Weighted clusters for the SU(3) Heisenberg model on a bond-depleted face-centred cubic lattice, J = (1, 0.8, 1)

SU(3) spins, each with three colours, sit on an infinite face-centred cubic lattice with 1/3 of its bonds removed. Its 3D cell has four sites (A1 to A4), and A2(1,0,0) is A2 shifted by (1,0,0) cells. Each cell's 16 bonds form three symmetry classes:
class 1, J₁ = 1: A1–A2, A1–A2(1,0,0), A1–A2(0,−1,0), A1–A2(1,−1,0), A3–A4, A3–A4(1,0,0), A3–A4(0,−1,0), A3–A4(1,−1,0) (making sheets)
class 2, J₂ = 0.8: A1–A3, A1–A3(1,1,0), A2–A4(1,0,1), A2–A4(0,1,1) (making chains)
class 3, J₃ = 1: A1–A1(1,0,0), A2–A2(1,0,0), A3–A3(1,0,0), A4–A4(1,0,0) (making chains)
H = Σ J Pᵢⱼ counts each bond once. Pᵢⱼ swaps two sites' colours. Bound the ground-state energy per site, e.

Bounds are rounded outwards (lower ones down, upper ones up), and a tiny safety margin can shift even round values. Gaps and percentages come from the printed numbers.

Let p₁, p₂, p₃ be the means of ⟨P⟩ over each class. Then e = 2p₁ + 0.8 p₂ + p₃. The contents of Young diagrams with at most three rows show 4p₁ + 2p₃ ≥ −2 on a six-arm star (A1, A2, A1(1,0,0), A1(−1,0,0), A2(1,0,0), A2(0,−1,0), A2(1,−1,0)) and 4p₁ + 2p₂ + 2p₃ ≥ −2 on an eight-arm star. Multiplying by 0.1 and 0.4 and summing gives e ≥ −1.0000.

Any state bounds e from above. These repeat a unit along the given cell vectors, perhaps with commuting or disjoint gates on top, so that interval arithmetic can evaluate them on the infinite lattice.
optimized unit | repeated by | e ≤
twelve unentangled spins | (3,0,0) (0,1,0) (0,0,1) | 10⁻⁶
two 10-site and one 4-site cluster | (3,0,0) (0,1,1) (0,1,−1) | −0.2984
two 10-site and one 4-site cluster joined by eight 3-site gates | (3,0,0) (0,1,1) (0,1,−1) | −0.4122

For Anderson's cluster bound, spread one cell's total couplings, 8 for p₁, 3.2 for p₂ and 4 for p₃, over the matching terms in a cluster, to make an operator W. Averaged over its symmetry copies, ⟨W⟩ = 4e in the ground state, so e ≥ λ/4 for its lowest eigenvalue λ. The weights can be tuned, and other terms added with weights that cancel over equivalent places, since neither changes that average. These are five of 38 clusters tried with tuned weights, each the best trade-off of bound and simplicity in its size range, except IV, picked as a weaker contrast:
I, a triangle with three of its 15 neighbours: A1, A2, A1(−1,0,0), A2(1,0,0), A1(0,1,0), A3(0,1,0)
II, A1 with six of its eight neighbours and one further site: A1, A2, A2(1,−1,0), A4(1,0,1), A1(1,0,0), A1(−1,0,0), A2(1,0,0), A2(0,−1,0)
III, A1 with its eight neighbours: A1, A1(1,0,0), A1(−1,0,0), A2, A2(1,−1,0), A2(1,0,0), A2(0,−1,0), A3, A3(1,1,0)
IV, a square with four of its 20 neighbours and one further site: A1, A3, A4(1,0,0), A3(1,1,0), A2, A2(1,−1,0), A4(1,0,1), A3(1,0,0), A3(0,1,0)
V, A1 with its eight neighbours and two further sites: A1, A1(1,0,0), A1(−1,0,0), A2, A2(1,−1,0), A2(1,0,0), A2(0,−1,0), A3, A3(1,1,0), A3(1,0,0), A3(0,1,0)

The table has certified lower bounds on e, with the number of free weights in brackets. The gap is from a row's best bound to the best trial state's energy, relative to 1.6789, that state's depth below the infinite-temperature energy 19/15.
cluster | sites | bonds by class | equal weights | tuned weights | added pair terms | added three-site terms | gap | seconds
I | 6 | 5+2+2 | −2.1545 | −1.9001 (6) | none free | −1.9001 (10) | 89% | 0.2
II | 8 | 8+2+4 | −1.6829 | −1.4660 (4) | −1.4609 (5) | −1.4536 (10) | 62% | 0.6
III | 9 | 8+2+4 | −1.4514 | −0.9747 (4) | −0.9713 (6) | −0.9662 (11) | 33% | 0.6
IV | 9 | 6+4+2 | −2.2916 | −2.2082 (3) | −2.1340 (7) | −2.0344 (13) | 97% | 1
V | 11 | 8+4+6 | −1.4886 | −0.9746 (6) | −0.9690 (14) | not run | 33% | 15
On III, tuned weights close 46% of the gap from −1.4514, added pair terms 0.33% and added three-site terms 0.49%. The 8 sites of II beat the 9 of IV by 0.5808.

Number the sites of III from 1 to 9. Each row's terms share its weight evenly.
for | terms | equal weight | mean in a ground state of that W | tuned weight
p₁ | 1–4, 1–5 | 2 | 0.333 | 3.98
p₁ | 1–6, 1–7 | 2 | 0.333 | 3.98
p₁ | 2–5, 3–4 | 2 | −0.768 | 0.02
p₁ | 2–6, 3–7 | 2 | −0.768 | 0.02
p₂ | 1–8, 1–9 | 3.2 | −1.000 | 3.2
p₃ | 1–2, 1–3 | 2 | 0.333 | 3.98
p₃ | 4–6, 5–7 | 2 | −0.768 | 0.02
Equal weights let p₁ be −0.768 on 2–5 but 0.333 on the equivalent 1–6. Tuning gives these two terms the weights 0.010 and 2.0, and both means become −0.298 in a mixture of the tuned W's lowest states. For the Young diagrams [6,2,1], [5,3,1], [7,1,1], [4,4,1], [4,3,2], W's lowest levels are −3.8996, −3.8970, −3.8792, −3.8538, −2.4061, and no other sector goes below the least of them. With these rounded weights, interval Cholesky factorization proves W ≥ −3.8996, so e ≥ −0.9749. The table's −0.9747 comes from a separate certificate, with the weights tuned to seven decimals.

That optimum still tells apart operators that the lattice makes equivalent. Added terms equalize the set below, the best of up to four tried, using one of the two further free weights.
added terms | mean beforehand | weight
P on 4–5 | 0.214 | −0.021
P on 8–9 | 1.000 | 0.021
The seven earlier weights are now 4.02, 3.914, 0.026, 0.04, 3.2, 3.967, 0.033. With this rounding, W ≥ −3.8861, so e ≥ −0.9716, a gain of 0.0033. The table's −0.9713 comes from a separate certificate, with all six free weights tuned to seven decimals.

The best lower bound is the table's entry for III with added three-site terms, whose certificate isn't printed. So −0.9662 ≤ e ≤ −0.4122, which is 0.4122 to 0.9662 below the unentangled state's 0.
uncertified mean | optimum of cluster III | best trial state | difference × coefficient in e
p₁ | −0.2878 | −0.1735 | 0.2286
p₂ | −0.1264 | 0.0887 | 0.1721
p₃ | −0.2893 | −0.1361 | 0.1532
The last column adds up to 0.5539, which differs from cluster III's gap of 0.5540 owing to rounding.

Retuning cluster III, without added terms, at other values of J₂ gives these bounds, beside its uncertified means:
J₂ | e ≥ | p₁ | p₂ | p₃
0.2 | −0.9712 | −0.33 | 0.10 | −0.33
0.4 | −0.9584 | −0.32 | 0.03 | −0.32
0.6 | −0.9601 | −0.31 | −0.04 | −0.31
1 | −1.0001 | −0.26 | −0.22 | −0.26
1.2 | −1.0728 | −0.19 | −0.42 | −0.19
1.6 | −1.2841 | −0.10 | −0.62 | −0.10
Used as a trial state at another J₂, the original ground state has energy e + (p₂)(J₂ − 0.8), which can't be below that row's bound. Since e ≤ −0.4122, J₂ = 0.2 gives p₂ ≤ (−0.9712 + 0.4122)/(−0.6) ≤ 0.932.